Critical couplings of the finite-range well r⁶(1 − r³) in two dimensions, from Birman–Schwinger traces

In the continuum in two dimensions, H = −∇² − g v(r) (ħ = 1, mass ½), with v(r) = r⁶(1 − r³) for r < 1 and v = 0 beyond. Bound states with |m| = 1 appear at couplings g₁ < g₂ < …. Bound the first two from the sums Tₙ = Σⱼ gⱼ⁻ⁿ, then repeat for |m| = 2 and for |m| = 3.

Bounds are rounded outwards (lower ones down, upper ones up). Percentages come from the printed numbers.

At zero energy the radial function is r f, with f″ + 3f′/r = −g v f and f(0) = 1. It joins 1/r at r = 1 when the Jost function D(g) = f(1) + f′(1)/2 vanishes. In f = Σ(−g)ⁿfₙ, with f₀ = 1, the step from v fₙ to fₙ₊₁ turns r^p into r^(p+2)/((p + 2)(p + 4)). With D = Σ(−g)ⁿdₙ, so that dₙ₊₁ = ∫₀¹ r v fₙ dr/2:

v f₀ = r⁶ − r⁹
f₁ = r⁸/80 − r¹¹/143
d₁ = 1/16 − 1/22 = 3/176 ≈ 0.01704545
v f₁ = r¹⁴/80 − 223r¹⁷/11440 + r²⁰/143
f₂ = r¹⁶/23040 − 223r¹⁹/4564560 + r²²/75504
d₂ = 1/2560 − 223/434720 + 1/6292 = 2799/76510720 ≈ 0.00003658311
d₃ ≈ 3.006498×10⁻⁸, d₄ ≈ 1.301274×10⁻¹¹

Decimals are shown rounded, and later steps use unrounded values. D is the determinant Π(1 − g/gⱼ) of a positive kernel, so T₁ = d₁, T₂ = d₁T₁ − 2d₂, and so on by Newton's identities:

T₂ = 9/30976 − 2799/38255360 = 189/869440 ≈ 0.0002173813
T₃ = 567/153021440 − 8397/13465886720 + 3443263/38175788851200 = 823/259459200 ≈ 3.171982×10⁻⁶
T₄ ≈ 5.406788×10⁻⁸ − 7.952484×10⁻⁹ + 5.124713×10⁻¹⁰ − 5.205098×10⁻¹¹ ≈ 4.657582×10⁻⁸

Positivity means Tₙ^(−1/n) < g₁ < Tₙ₋₁/Tₙ. By Bonferroni's inequalities, the first zero of D cut off at order n is a lower bound for odd n and an upper one for even n. A validated node count gives 68.071315 < g₁ < 68.071316, and brackets give each printed bound's relative error, from the middle of that interval.

n | Tₙ^(−1/n) | Tₙ₋₁/Tₙ | zero at order n
1 | 58.6 (14%) | none | 58.6 (14%)
2 | 67.82 (0.37%) | 78.5 (15%) | 68.84 (1.1%)
3 | 68.059 (0.018%) | 68.54 (0.69%) | 68.049 (0.033%)
4 | 68.07064 (0.00099%) | 68.104 (0.048%) | 68.07172 (0.00059%)

Four traces also define a 2×2 Ritz problem, (T₁ − gT₂)(T₃ − gT₄) = (T₂ − gT₃)², or g² − 1650.483g + 107736.6 = 0. Its roots G₁ ≈ 68.0844 and G₂ ≈ 1582.4 give g₁ ≤ 68.085, 2.4 times closer than T₃/T₄, and g₂ ≤ 1583. Taking G₂⁻⁴ ≈ 1.59×10⁻¹³ out of T₄ raises that trace's bound from 68.07064 to g₁ ≥ 68.07070, which removes 8.9% of its error. Taking G₁⁻² ≈ 0.000215727 out of T₂ gives g₂ ≥ 777, which is 10% below the node count's g₂ ≈ 863.02.

For |m| = 2, the divisor is (p + 2)(p + 6) and D = f(1) + f′(1)/4:
v f₀ = r⁶ − r⁹
f₁ = r⁸/96 − r¹¹/165
d₁ = 1/32 − 1/44 = 3/352 ≈ 0.008522727
v f₁ = r¹⁴/96 − 29r¹⁷/1760 + r²⁰/165
f₂ = r¹⁶/30720 − 29r¹⁹/769120 + r²²/94380
d₂ = 1/6144 − 29/133760 + 1/14520 = 349/23541760 ≈ 0.00001482472
d₃ ≈ 1.079046×10⁻⁸, d₄ ≈ 4.291290×10⁻¹²
T₂ = 9/123904 − 349/11770880 = 23/535040 ≈ 0.00004298744
T₃ = 69/188334080 − 1047/8286699520 + 10827983/334492626124800 = 2477/9093427200 ≈ 2.723945×10⁻⁷
T₄ ≈ 2.3215445×10⁻⁹ − 6.372768×10⁻¹⁰ + 9.19641×10⁻¹¹ − 1.71652×10⁻¹¹ ≈ 1.759067×10⁻⁹
Then g² − 2313.280g + 333777.8 = 0, so 154.412 ≤ g₁ ≤ 154.63 and, from T₂, 928 ≤ g₂ ≤ 2159.

For |m| = 3, the divisor is (p + 2)(p + 8) and D = f(1) + f′(1)/6:
v f₀ = r⁶ − r⁹
f₁ = r⁸/112 − r¹¹/187
d₁ = 1/48 − 1/66 = 1/176 ≈ 0.005681818
v f₁ = r¹⁴/112 − 299r¹⁷/20944 + r²⁰/187
f₂ = r¹⁶/39424 − 299r¹⁹/9948400 + r²²/115192
d₂ = 1/10752 − 299/2387616 + 1/24684 = 1161/140073472 ≈ 8.288507×10⁻⁶
d₃ ≈ 5.403862×10⁻⁹, d₄ ≈ 1.984973×10⁻¹²
T₂ = 1/30976 − 1161/70036736 = 25/1591744 ≈ 0.00001570604
T₃ = 25/280146944 − 1161/24652931072 + 449621/27734547456000 = 1/17136000 ≈ 5.835668×10⁻⁸
T₄ ≈ 3.315720×10⁻¹⁰ − 1.301797×10⁻¹⁰ + 3.070376×10⁻¹¹ − 7.939892×10⁻¹² ≈ 2.241562×10⁻¹⁰
Then g² − 3102.035g + 737514.1 = 0, so 258.44 ≤ g₁ ≤ 259.46 and, from T₂, 1084 ≤ g₂ ≤ 2843.

In these two cases node counts give g₁ ≈ 154.428 and 258.55, and g₂ ≈ 1072.0 and 1297.4, so g₂/g₁ goes from 12.7 to 6.94 and 5.02. Bargmann's 1/T₁ now falls short of g₁ by 24% and 32%, and T₂^(−1/2) by 1.2% and 2.4%. Since 259.46 < 777, the first |m| = 3 level binds before the second |m| = 1 level.